A local energy with a node for a sextic potential in three dimensions

(a) A particle in three dimensions has H = −∇² + V with V = 4r⁶ (ħ²/2m = 1). E₀ < E₁ < … are its levels with angular momentum ℓ = 1. Bound the excited level E₁.
(b) As in (a), with ℓ = 3.

Bounds are rounded outwards (lower ones down, upper ones up). Gaps and percentages come from the rounded numbers as printed.

(a) Writing ψ = rYf(r), with Y a spherical harmonic, makes f a radial function in 5 dimensions, with ∇²f = f″ + 4f′/r and weight r⁴.

Let ξ = P exp(−∫W dr) have one node. States that vanish at ξ's node form a subspace of codimension one, on which Barta's argument works on each side, so E₁ ≥ inf U with U = Hξ/ξ = V + div W − W² + (2WP′ − ∇²P)/P and div W = W′ + 4W/r. W is chosen to cancel the pole, and primes mean d/dr.

Take P = r² − 2/3 and W = 15r/4. Then
  2WP′ − ∇²P = 15r² − 10 = 15(r² − 2/3)
  V + div W − W² = 4r⁶ − 225r²/16 + 75/4
  U = 4r⁶ − 225r²/16 + 135/4
  U − 47/2 = 4r⁶ − 225r²/16 + 41/4 = 4r²(r² − 1)² + 8(r² − 289/256)² + 447/8192 ≥ 0
so E₁ ≥ 47/2 = 23.5.

Take P = r² − 2/3 and W = 5r³/4 + 35r/12. Then
  2WP′ − ∇²P = 5r⁴ + 35r²/3 − 10 = (5r² + 15)(r² − 2/3)
  V + div W − W² = 39r⁶/16 − 175r⁴/24 + 35r²/144 + 175/12
  U = 39r⁶/16 − 175r⁴/24 + 755r²/144 + 355/12
  U − 146/5 = 39r⁶/16 − 175r⁴/24 + 755r²/144 + 23/60 = (39/16)r²(r² − 31/20)² + (127/480)(r² − 6/5)² + 253r²/11520 + 7/3000 ≥ 0
so E₁ ≥ 146/5 = 29.2.

Upper bound. The eigenvalues of H on any two-dimensional subspace, its Ritz values, lie above E₀ and E₁ in turn. Take φ = √r·e^(−5r²/2) and the orthogonal χ = (r² − 3/5)φ. Matrix elements are taken as (g, Hh) = ∫(g′h′ + Vgh). Averaging over the normalized φ², ⟨rⁿ⁺²⟩/⟨rⁿ⟩ = (n + 6)/10, so ⟨1/r²⟩ = 5/2, ⟨r²⟩ = 3/5, ⟨r⁴⟩ = 12/25, ⟨r⁶⟩ = 12/25, ⟨r⁸⟩ = 72/125 and ⟨r¹⁰⟩ = 504/625. Then
  (φ, Hφ) = ⟨4r⁶ + 25r² − 5 + 1/(4r²)⟩ = 48/25 + 15 − 5 + 5/8 = 2509/200
  (φ, Hχ) = ⟨4r⁸ − 12r⁶/5 + 25r⁴ − 30r² + 17/4 − 3/(20r²)⟩ = 288/125 − 144/125 + 12 − 18 + 17/4 − 3/8 = −973/1000
  (χ, Hχ) = ⟨4r¹⁰ − 24r⁸/5 + 661r⁶/25 − 55r⁴ + 133r²/4 − 33/10 + 9/(100r²)⟩ = 2016/625 − 1728/625 + 7932/625 − 132/5 + 399/20 − 33/10 + 9/40 = 3627/1000
  ‖χ‖² = ⟨r⁴ − 6r²/5 + 9/25⟩ = 12/25 − 18/25 + 9/25 = 3/25
The Ritz values solve (E − 2509/200)(E − 1209/40) = 946729/120000, so E₀ ≤ 4277/200 − √((221/25)² + 946729/120000) < 12.11 and E₁ ≤ 4277/200 + √((221/25)² + 946729/120000) < 30.67.

So 29.20 ≤ E₁ ≤ 30.67, a gap of 8.1% of the spacing E₁ − E₀ (18.1). Numerically (uncertified) E₁ ≈ 30.080. On the same scale the lower bounds 23.50 and 29.20 miss it by 36% and 4.9%, and the upper by 3.3%.

(b) Writing ψ = r³Yf(r), with Y a spherical harmonic, makes f a radial function in 9 dimensions, with ∇²f = f″ + 8f′/r and weight r⁸.

States that vanish at ξ's node form a subspace of codimension one, on which Barta's argument works on each side, so E₁ ≥ inf U with U = Hξ/ξ = V + div W − W² + (2WP′ − ∇²P)/P and div W = W′ + 8W/r.

Take P = r² − 1 and W = 9r/2. Then
  2WP′ − ∇²P = 18r² − 18 = 18(r² − 1)
  V + div W − W² = 4r⁶ − 81r²/4 + 81/2
  U = 4r⁶ − 81r²/4 + 117/2
  U − 327/8 = 4r⁶ − 81r²/4 + 141/8 = 4r²(r² − 5/4)² + 10(r² − 53/40)² + 11/160 ≥ 0
so E₁ ≥ 327/8 > 40.8.

Upper bound. Take φ = r e^(−3r²) and the orthogonal χ = (r² − 11/12)φ. Averaging over the normalized φ², ⟨rⁿ⁺²⟩/⟨rⁿ⟩ = (n + 11)/12, so ⟨1/r²⟩ = 4/3, ⟨r²⟩ = 11/12, ⟨r⁴⟩ = 143/144, ⟨r⁶⟩ = 715/576, ⟨r⁸⟩ = 12155/6912 and ⟨r¹⁰⟩ = 230945/82944. Then
  (φ, Hφ) = ⟨4r⁶ + 36r² − 12 + 1/r²⟩ = 715/144 + 33 − 12 + 4/3 = 3931/144
  (φ, Hχ) = ⟨4r⁸ − 11r⁶/3 + 36r⁴ − 57r² + 14 − 11/(12r²)⟩ = 12155/1728 − 7865/1728 + 143/4 − 209/4 + 14 − 11/9 = −119/96
  (χ, Hχ) = ⟨4r¹⁰ − 22r⁸/3 + 1417r⁶/36 − 102r⁴ + 333r²/4 − 187/12 + 121/(144r²)⟩ = 230945/20736 − 133705/10368 + 1013155/20736 − 2431/24 + 1221/16 − 187/12 + 121/108 = 79409/10368
  ‖χ‖² = ⟨r⁴ − 11r²/6 + 121/144⟩ = 143/144 − 121/72 + 121/144 = 11/72
The Ritz values solve (E − 3931/144)(E − 7219/144) = 14161/1408, so E₀ ≤ 5575/144 − √((137/12)² + 14161/1408) < 26.9 and E₁ ≤ 5575/144 + √((137/12)² + 14161/1408) < 50.6.

So 40.8 ≤ E₁ ≤ 50.6, a gap of 42% of the spacing E₁ − E₀ (23.3). Numerically (uncertified) E₁ ≈ 49.99. On the same scale the lower bound misses it by 39%, and the upper by 2.6%.